The magnetization curve of the spin-½ Heisenberg kagome strip

Each cell n ∈ ℤ has spins aₙ, bₙ, cₙ, dₙ and fₙ of length ½ (ħ = 1), and

H = H₀ − h Sᶻ_total, with H₀ = Σₙ [aₙ·cₙ + bₙ·cₙ + cₙ·dₙ + cₙ·fₙ + aₙ·dₙ + bₙ·fₙ + dₙ·aₙ₊₁ + fₙ·bₙ₊₁].

Bound M, the ground state's Sᶻ per cell, for h ≥ 0.

Bounds on energies, M and h are rounded outwards (lower ones down, upper ones up). Widths come from the printed bounds.

Let e(h) be the ground-state energy per cell. At h = 2.25, the translates of

K = a₁·c₁ + b₁·c₁ + c₁·d₁ + c₁·f₁ + a₁·d₁ + b₁·f₁ + d₁·a₂ + f₁·b₂ − 1.5 aᶻ₁ − 0.75 aᶻ₂ − 1.5 bᶻ₁ − 0.75 bᶻ₂ − 2.25 cᶻ₁ − 2.25 dᶻ₁ − 2.25 fᶻ₁

add up to H. The lowest sectors of K begin at −3.874 for total Sᶻ = ½ (35 states), −4.072 for 3/2 (21), −4.087 for 5/2 (7) and −3.625 for 7/2 (1). So e(2.25) ≥ −4.087.

Below, L ≤ e comes in the same way from clusters of up to ten spins, with the best added operator that cancels between translates. These are separate certificates, which are not printed, and L(2.25) = −4.0307 improves on the bound from K. A matrix-product state with ⟨H₀⟩ ≤ ε and magnetization m (both rounded safely) gives e ≤ U = ε − hm, rounded up. Reversing all spins shows that M ≥ 0 for h > 0. A ground state at h is a trial state at h′, so (h′ − h)M ≤ U(h) − L(h′), and the best h′ on each side gives the last column. A cluster certificate proves M = 2.5 for h > 2.781.

h | ε | m | U | L | proved M
0 | −2.2951 | 0 | −2.2951 | −2.424 | within ±0.35
0.25 | −2.2795 | 0.11 | −2.307 | −2.43 | 0 to 0.49
0.5 | −2.2272 | 0.2481 | −2.3512 | −2.47 | 0 to 0.64
0.75 | −2.092 | 0.4567 | −2.4345 | −2.552 | 0.01 to 0.79
1 | −2.0591 | 0.5 | −2.5591 | −2.668 | 0.17 to 0.95
1.25 | −1.6987 | 0.8171 | −2.72 | −2.825 | 0.33 to 1.12
1.5 | −1.3729 | 1.0566 | −2.9578 | −3.03 | 0.57 to 1.29
1.75 | −0.6523 | 1.5 | −3.2773 | −3.28 | 0.98 to 1.51
2 | −0.6523 | 1.5 | −3.6523 | −3.655 | 1.489 to 1.514
2.25 | −0.6523 | 1.5 | −4.0273 | −4.0307 | 1.494 to 1.575
2.5 | −0.2232 | 1.673 | −4.4057 | −4.421 | 1.50 to 1.94
2.75 | 1.1168 | 2.1813 | −4.8817 | −4.8904 | 1.84 to 2.48
3 | 2 | 2.5 | −5.5 | −5.5 | 2.5

The trial energy −0.6523 − 1.5h exceeds L(1.75) by at most 0.0027 and L(2.25) by at most 0.0034, so 1.5 − 0.0027/(h − 1.75) ≤ M ≤ 1.5 + 0.0034/(2.25 − h) in between. For 1.875 ≤ h ≤ 2.125, this keeps M within 1.478 to 1.528, where 3/2 is 3/5 of saturation. The trial state at h = 1.75 has, averaged over n, ⟨aᶻₙ⟩ = 0.420, ⟨bᶻₙ⟩ = 0.420, ⟨cᶻₙ⟩ = −0.179, ⟨dᶻₙ⟩ = 0.420, ⟨fᶻₙ⟩ = 0.420, ⟨aₙ·cₙ⟩ = −0.348, ⟨bₙ·cₙ⟩ = −0.348, ⟨cₙ·dₙ⟩ = −0.348, ⟨cₙ·fₙ⟩ = −0.348, ⟨aₙ·dₙ⟩ = 0.241, ⟨bₙ·fₙ⟩ = 0.241, ⟨dₙ·aₙ₊₁⟩ = 0.128 and ⟨fₙ·bₙ₊₁⟩ = 0.128.

At h = 2, the rows 1.75 and 2.25 give (−3.28 + 3.6523)/0.25 ≤ M ≤ (−3.6523 + 4.0307)/0.25. That interval depends on the cluster (a run of sites in the order a₁, b₁, c₁, d₁, f₁, a₂, …) as follows.

best of up to three clusters of each length, by the sum of both L | L(1.75) | L(2.25) | M(2) | width, as a part of saturation | time
a₁…b₂ | −3.441 | −4.087 | 0.84 to 1.74 | 36% | 0.2 s
a₁…c₂ | −3.434 | −4.044 | 0.87 to 1.57 | 28% | 0.4 s
c₁…a₃ | −3.341 | −4.0344 | 1.24 to 1.53 | 12% | 1 s
first table (up to 10 spins) | −3.28 | −4.0307 | 1.489 to 1.514 | 1.0% | 7 s

The rounded table can't prove an exactly flat plateau, but it limits how wide one can be. A state of magnetization M has ⟨H₀⟩ ≥ L + hM for every row of the first table. To be a ground state it must lie at or below every trial energy, which is possible only between the fields listed here for chosen values of M.

M | ⟨H₀⟩ ≥ | lowest h | highest h
1/2 | −2.168 | (−2.168 + 2.2795)/(0.5 − 0.11) ≥ 0.28 | (−1.3729 + 2.168)/(1.0566 − 0.5) ≤ 1.43
3/2 | −0.655 | (−0.655 + 1.3729)/(1.5 − 1.0566) ≥ 1.61 | (−0.2232 + 0.655)/(1.673 − 1.5) ≤ 2.50